Can H₁₃¹²⁺ as a centred truncated tetrahedron hold together at any size?

Nucleus 1 (charge 1) is at the origin; nuclei 2–13 (charge 1) are a from the origin along the permutations of (3,1,1) with an even number of signs changed. They are held fixed. An electron in ℝ³, at distances r₁, …, r₁₃ from them, has H = −½Δ − 1/r₁ − … − 1/r₁₃ in atomic units. Does its ground energy E(a), plus the nuclear repulsion, ever fall below hydrogen's −0.5? If the charges are multiplied by t, below which t* does some size fall under the scaled atom's −0.5t²?

Bounds are rounded outwards (lower ones down, upper ones up), with coefficients of −1/a² rounded up and sizes after "up to" rounded down. The gap comes from the printed bounds.

The point group Td makes the sites within {2–13} equivalent. The repulsion is u/a with u = 18/0.853 + 12/1 + 24/1.48 + 12/1.71 + 12/1.91, which with exact distances is between 62.6 and 62.7. So H₁₃¹²⁺ can be bound only where B = a(−0.5 − E) exceeds u.

Large a. For any vector field F, ‖∇ψ + Fψ‖² ≥ 0 shows that E is above the least value of W = potential + ½div F − ½F². Take F radial, of size Z(1 − r²/(0.42a)²), within 0.42a of each nucleus Z, and zero elsewhere. There the other charges Z′, at distances xa, attract by at most Φ/a + Gr/a², with Φ = Σ Z′/x and G = Σ Z′/(x(x − 0.42)). So W ≥ −Z²/2 − Φ/a − Gr/a² + (Z²r²/2 − 2Zr)/(0.42a)². Minimizing over r leaves −Z²/2 − Φ/a − (2 + 0.1764G/Z)²/(0.3528a²). Outside, W is harmonic, and it jumps up on leaving a sphere, so it is no lower. With exact distances and Φ and G rounded up, E is above the least of these:
site 1: Φ = 12/1 ≈ 12 and G = 12/(1×0.58) ≈ 20.69, giving −0.5 − 12/a − 90.5/a²;
site 2: Φ = 3/0.853 + 1/1 + 4/1.48 + 2/1.71 + 2/1.91 ≈ 9.45 and G = 3/(0.853×0.433) + 1/(1×0.58) + 4/(1.48×1.06) + 2/(1.71×1.29) + 2/(1.91×1.49) ≈ 14.04, giving −0.5 − 9.45/a − 56.9/a².

Small a. E rises with a (Lieb–Simon) from the united atom's −84.5, so B ≤ u up to a = 62.6/84 ≥ 0.74. Birman–Schwinger floors carry that on. They keep one shell of Sturmians a site, and overstate the attraction by giving all later shells the next one's strength, 1/2:
E(0.74) ≥ −25.4 covers a ≤ 62.6/24.9, so up to 2.5.
From 2.5 on, the large-a formula gives B ≤ 48.2 ≤ 62.6. So no size of this H₁₃¹²⁺ is bound. It takes one step with one shell (9 ms) and one step with 2 shells (10 ms).

Charges times t, at size a/t, have t² times the energy and t³ times the repulsion, so t* = sup B/u. (Below it the cluster beats one atom and bare nuclei, though it may still break up in other ways.) The floors below use 17 shells, or where starred Neumann bracketing with a sphere around each nucleus. Between rows E rises, and a²E lies above its chord, being a minimum of functions linear in a. That gives a ceiling on B throughout the stretch from the row before. The last column, from Gaussians, is uncertified.
a | E ≥ | B ≤ | B ≤, throughout | B ≈
0.6 | −17.73 | 10.4 | 10.7 | 10.3
1.2 | −10.03 | 11.5 | 11.5 | 11.4
1.8 | −7.056 | 11.9 | 11.9 | 11.8
2.4 | −5.479 | 12.0 | 12.0 | 11.9
3 | −4.502 | 12.1 | 12.1 | 12.0
3.6 | −3.840 | 12.1 | 12.1 | 12.0
4.8 | −3.008 | 12.1 | 12.1 | 12.0
6 | −2.510 | 12.1 | 12.1 | 12.0
7.2 | −2.183 | 12.2 | 12.2 | 12.0
9.6 | −1.790 | 12.4 | 12.4 | 12.0
12 | −1.578 | 13.0 | 13.0 | 12.0
14.4 | −1.466 | 14.0 | 14.0 | 12.0
18 | −1.388* | 16.0 | 16.0 | 12.0
24 | −1.131* | 15.2 | 16.0 | 12.0
Beyond 24, the large-a formula gives B ≤ 15.8. At a = 3.6 a Sturmian trial function has E ≤ −3.834, so B reaches 12. The ceiling 16 comes from 18 ≤ a ≤ 24, where B is really about 12.0, so most of the slack there is in the floors. So 12/62.7 ≤ t* ≤ 16/62.6, or t* is in [0.191, 0.256], a gap of 34% of the lower end.